Two-photon Rabi model: which of two sectors lies lower

A doublet (σz = ±1, σ₊ = σ₋† = |↑⟩⟨↓|) couples to an untruncated oscillator a. In units of a's quantum,
H = a†a + 0.5σz + 0.25(a² + a†²)(σ₊ + σ₋).
E₁ is the lowest energy among the states that H connects to |0,↓⟩ (no quanta), and E₂ the same for |0,↑⟩. Enclose E₂ − E₁.

Bounds are rounded outwards (lower ones down, upper ones up), and pivots are rounded down. Gaps come from the printed numbers.

First sector. a²σ₊ annihilates |0,↓⟩, and a†²σ₊ and a†²σ₋ alternately generate |0,↓⟩, |2,↑⟩, |4,↓⟩, |6,↑⟩, |8,↓⟩, …. In this chain d(n) = ⟨n|H|n⟩ and β(n) = ⟨n−1|H|n⟩², counting sites from 0.
|4j,↓⟩: d(2j) = 4j − 0.5, β(2j) = 0.0625(4j)(4j−1).
|4j+2,↑⟩: d(2j+1) = (4j+2) + 0.5 = 4j + 2.5, β(2j+1) = 0.0625(4j+2)(4j+1).
Thus d = −0.5, 2.5, 3.5, 6.5, 7.5, 10.5, 11.5, 14.5, … and β = 0, 0.125, 0.75, 1.875, 3.5, 5.625, 8.25, 11.375, ….

Second sector. a²σ₋ annihilates |0,↑⟩, and a†²σ₋ and a†²σ₊ alternately generate |0,↑⟩, |2,↓⟩, |4,↑⟩, |6,↓⟩, |8,↑⟩, ….
|4j,↑⟩: d(2j) = 4j + 0.5, β(2j) = 0.0625(4j)(4j−1).
|4j+2,↓⟩: d(2j+1) = (4j+2) − 0.5 = 4j + 1.5, β(2j+1) = 0.0625(4j+2)(4j+1).
Thus d = 0.5, 1.5, 4.5, 5.5, 8.5, 9.5, 12.5, 13.5, … and β = 0, 0.125, 0.75, 1.875, 3.5, 5.625, 8.25, 11.375, ….

In the first sector, ψ = (50, −6, 1) has Σψ² = 2537 and Σdψ² = −1250 + 90 + 3.5 = −1156.5, and the links subtract 2(300√0.125 + 6√0.75) ≥ 222.5, so ⟨H⟩ ≤ (−1156.5 − 222.5)/2537 ≤ −0.543. For any weight q > 0, a link can lower the energy by at most qψ(n)² + (β/q)ψ(n−1)², by a completed square. So H ≥ diag R, with R(n) = d(n) − q(n) − β(n+1)/q(n+1) and q(0) = 0. In the second sector, q(2j) = 0.625(4j) and q(2j+1) = 0.625(4j+2) give
R(2j) = 4j + 0.5 − 0.625(4j) − 0.1(4j+1) = 1.1j + 0.4,
R(2j+1) = 4j + 1.5 − 0.625(4j+2) − 0.1(4j+3) = 1.1j − 0.05.
Beyond site 3, R(n) ≥ R(5) = 2.15 ≥ x = 0.364, so there the pivots of H − x, eliminated inwards by p(n) = d(n) − x − β(n+1)/p(n+1), are at least q(n). From q(4) = 5, rounding down:
p(3): 5.136 − 3.5/5 → 4.436
p(2): 4.136 − 1.875/4.436 → 3.713
p(1): 1.136 − 0.75/3.713 → 0.934
p(0): 0.136 − 0.125/0.934 → 0.002
All are positive, so E₂ ≥ 0.364 > −0.543 ≥ E₁.

Conversely, for E₂, ψ = (50, −19, 4, −1) has Σψ² = 2878 and Σdψ² = 1250 + 541.5 + 72 + 5.5 = 1869, and the links subtract 2(950√0.125 + 76√0.75 + 4√1.875) ≥ 814.3, so ⟨H⟩ ≤ (1869 − 814.3)/2878 ≤ 0.367. For E₁, q(2j) = 0.625(4j) and q(2j+1) = 0.625(4j+2) give
R(2j) = 4j − 0.5 − 0.625(4j) − 0.1(4j+1) = 1.1j − 0.6,
R(2j+1) = 4j + 2.5 − 0.625(4j+2) − 0.1(4j+3) = 1.1j + 0.95.
Beyond site 3, R(n) ≥ R(4) = 1.6 ≥ x = −0.545, and from q(4) = 5:
p(3): 7.045 − 3.5/5 → 6.345
p(2): 4.045 − 1.875/6.345 → 3.749
p(1): 3.045 − 0.75/3.749 → 2.844
p(0): 0.045 − 0.125/2.844 → 0.001
Hence 0.907 ≤ E₂ − E₁ ≤ 0.367 + 0.545 = 0.912.

With more digits, and the two gaps' sum relative to the splitting of about 0.910:
last site kept | E₁ | E₂ | both gaps/splitting | decided | time
1 | [−0.5456, −0.5411] | [0.352, 0.388] | 0.045 | yes | 6 ms
2 | [−0.54414, −0.54373] | [0.3653, 0.3685] | 0.0040 | yes | 7 ms
3 | [−0.543955, −0.543930] | [0.36588, 0.36627] | 4.6e-4 | yes | 9 ms
4 | [−0.5439466, −0.5439446] | [0.366016, 0.366048] | 3.7e-5 | yes | 8 ms
So 0.909960 ≤ E₂ − E₁ ≤ 0.909995 from the last row, against 1 without the coupling. The last row's upper states have ⟨a†a⟩ ≈ 0.0339 and ⟨σz⟩ ≈ −0.970, against ⟨a†a⟩ ≈ 0.280 and ⟨σz⟩ ≈ 0.750 (uncertified).

With the couplings scaled by λ:
λ | E₂ − E₁
0.25 | [0.994, 0.995]
0.5 | [0.978, 0.979]
0.75 | [0.951, 0.952]
1 | [0.909, 0.910]
1.25 | [0.851, 0.852]
1.5 | [0.769, 0.770]